Delsarte–Yudin and Cohn–Woo three-point bounds for 21 particles on the sphere S⁸ with the Riesz repulsion 1/√r

N = 21 classical particles lie on the unit sphere in ℝ⁹, and r is the chord between two. The energy E sums 1/√r over all 210 pairs, and E₀ is its minimum.

Bounds are rounded outwards (lower ones down, upper ones up). The percentages that pairs and triples leave or close come from the printed bounds, and shares of the slack are rounded so that they add up.

With t = x·y = 1 − r²/2, a pair has f(t) = 1/(2 − 2t)^(1/4). The zonal polynomials of S⁸ are P₁ = t, P₂ = (9t² − 1)/8, P₃ = (11t³ − 3t)/8, P₄ = (143t⁴ − 66t² + 3)/80, … By the addition theorem, each structure factor S_k = 1 + (2/21) Σ_pairs P_k(t) is a sum of squares. For h = Σ c_k P_k,
E = 220.5 c₀ − 10.5 h(1) + Σ_pairs (f − h) + 10.5 Σ_(k≥1) c_k S_k,
so E₀ ≥ 220.5 c₀ − 10.5 h(1) if h ≤ f and c₁, c₂, … ≥ 0.

Where should h touch f? The uniform moments are ⟨t^j⟩ = 0, 1/9, 0, 1/33, … If S₁ to S_m vanished, a particle's 20 partners would have Σ t^j = 21⟨t^j⟩ − 1 = −1, 4/3, −1, −4/11, … up to j = m. Rule m, the Gauss or Radau quadrature for these sums, puts w partners at each root t of a polynomial. As f's derivatives are nonnegative, its Hermite interpolant there is an h ≤ f. Each has c_k ≥ 0, and proves E₀ ≥ 10.5 Σ w f. The last column is the rule's own 1 + Σ w P_(m+1)(t), which no real configuration can make negative. All entries are calculated from the unrounded t and w.
m | polynomial | t (w) | f(t) | lower bound | S_(m+1)
1 | 20t + 1 | −1/20 (20) | 0.8307 | 174.44 | −1.4
2 | (t + 1)(57t − 1) | −1 (1.33), 0.018 (18.67) | 0.7071, 0.8446 | 175.454 | −0.45
3 | 33t² + 24t − 1 | −0.767 (2.22), 0.040 (17.78) | 0.7294, 0.8494 | 175.5783 | 2.0
At m = 4, the rule has a root outside (−1, 1). Rule 3 has S₅ = 1.0, S₆ = 0.72, S₇ = 1.0, S₈ = 1.0, S₉ = 1.1, and nothing negative up to k = 16, so by duality those degrees add nothing.

For an explicit h of degree 3, round the nodes to −0.8, −0.8, 0, 0 (doubled where h is tangent). Calculated unrounded and shown to 8 decimals, f's divided differences are
order 0: 0.72597953, 0.72597953, 0.84089642, 0.84089642
order 1: 0.10083049, 0.14364611, 0.2102241
order 2: 0.05351952, 0.0832225
order 3: 0.03712872
h = 0.72597953 + 0.10083049(t + 0.8) + 0.05351952(t + 0.8)² + 0.03712872(t + 0.8)²t
= 0.84089642 + 0.2102241t + 0.11292547t² + 0.03712872t³
= 0.85344369 + 0.22035012 P₁ + 0.10037819 P₂ + 0.0270027 P₃.
Here f − h = (t + 0.8)²t² f⁽⁴⁾(ξ)/24 ≥ 0, h(1) = 1.2011747 and E₀ ≥ 175.571.

Could real particles follow rule 3? Call its shells A, B. The polynomials ℓ_a = Σ ℓ_ak P_k that are 1 on shell a and 0 on the others are 0.049 − 1.2402 P₁, 0.951 + 1.2402 P₁. Sums of their products would be uniform averages, so a pair in shell c, at t, would carry 21 Σ ℓ_ak ℓ_bk P_k(t)/n_k − ℓ_a(1)δ_bc − ℓ_b(1)δ_ac triangles with the other sides a and b, where n_k = 1, 9 counts harmonics. The table uses the unrounded t and ℓ.
ab on c | Gram determinant | count
AA on A | −1.666 | −0.319
AB on A | −0.131 | 1.54
BB on A | 0.407 | 16.24
AA on B | −0.131 | 0.192
AB on B | 0.407 | 2.028
BB on B | 0.995 | 14.751
The count is negative for AA on A. The count is positive, although a negative determinant forbids the triangle, for AB on A and AA on B. About one particle, each of its B partners would see others at azimuthal cosines −0.77 (×2.028), 0.038 (×14.751), so (from the unrounded values) their structure factors on S⁷ would start 0, 0, 0.11, 1.99, 1.06, 0.64.

For three distinct particles x, y, z let u = x·y, v = x·z, p = y·z − uv and q = (1 − u²)(1 − v²). The zonal polynomials of the azimuths about x become Q₀ = 1, Q₁ = p, Q₂ = (8p² − q)/7, Q₃ = (10p³ − 3pq)/7, Q₄ = (40p⁴ − 20p²q + q²)/21, Q₅ = (56p⁵ − 40p³q + 5pq²)/21, … Averaged over triples, M_k[i, j] = 19⟨u^i v^j Q_k⟩ + ⟨u^(i+j) (1 − u²)^k⟩ is positive semidefinite, by the same addition theorem, and the Gram determinant requires q ≥ p². A semidefinite program adds this up to total degree D, and interval arithmetic verifies its bound.
D | moments | nearest shells t (w) with w > 0.06, uncertified | lower bound | seconds
6 | 22 | −1 (0.5), −0.65 (1.8), 0.03 (16.1), 0.17 (1.6) | 175.5973 | 0.08
8 | 40 | −1 (0.1), −0.85 (1.5), −0.11 (6), 0.08 (12.2), 0.38 (0.3) | 175.6349 | 0.3
10 | 66 | −1 (0.5), −0.8 (1), −0.4 (0.4), −0.02 (13.9), 0.18 (4.2) | 175.64001 | 1.1
12 | 101 | …, −0.94 (0.3), −0.77 (0.9), −0.12 (3.8), 0.03 (13.2), 0.28 (1.5) | 175.64330 | 2.6
14 | 146 | …, −0.81 (1.3), −0.3 (0.1), −0.01 (15), 0.06 (2), 0.31 (1.3) | 175.64396 | 9.5
16 | 203 | −1 (0.3), −0.81 (1.3), 2×10⁻⁵ (17), 0.31 (1.4) | 175.64397 | 20

The best of 1000 numerical descents has, numerically, 2 kinds of site (16 + 5). Its pairs lie at t = −1 (×8), −0.809 (×5), −1/7 (×56), 0 (×80), 1/7 (×56), 0.309 (×5), where f = 0.7071, 0.7251, 0.8133, 0.8409, 0.8739, 0.9223 (at the unrounded t). Its verified energy gives 175.64397 ≤ E₀ ≤ 175.64999. Random positions average 180.421, so the correlation energy (the amount that the upper bound saves) is 4.771. Pairs alone leave 1.5% of the correlation energy. Triples close 26.5% of that at D = 6, 79.0% at D = 8, 86.1% at D = 10, 90.7% at D = 12, 91.6% at D = 14 and 91.6% at D = 16, leaving 0.13%.

At D = 8 the gain over pairs (uncertified) falls to 69% without M₀, 29% without M₁ and 59% without M₂. It stays above 95% without any one of q ≥ p², M₃ and M₄. At D = 16, S₁ to S₅ are 0, 0.0048, 0.00012, 2.3, 0.51 in the relaxed optimum (where 0 means under 10⁻⁴) and 0, 0.0038, 0, 2.4, 0.18 in the trial. On the trial, the certificate's slack comes from M₂ (47%), penalized triangles (33%), M₃ (15%) and smaller terms (5%). No pair's slack can exceed the gap, so interval bounds on it show that a ground state has every r ≥ 0.78.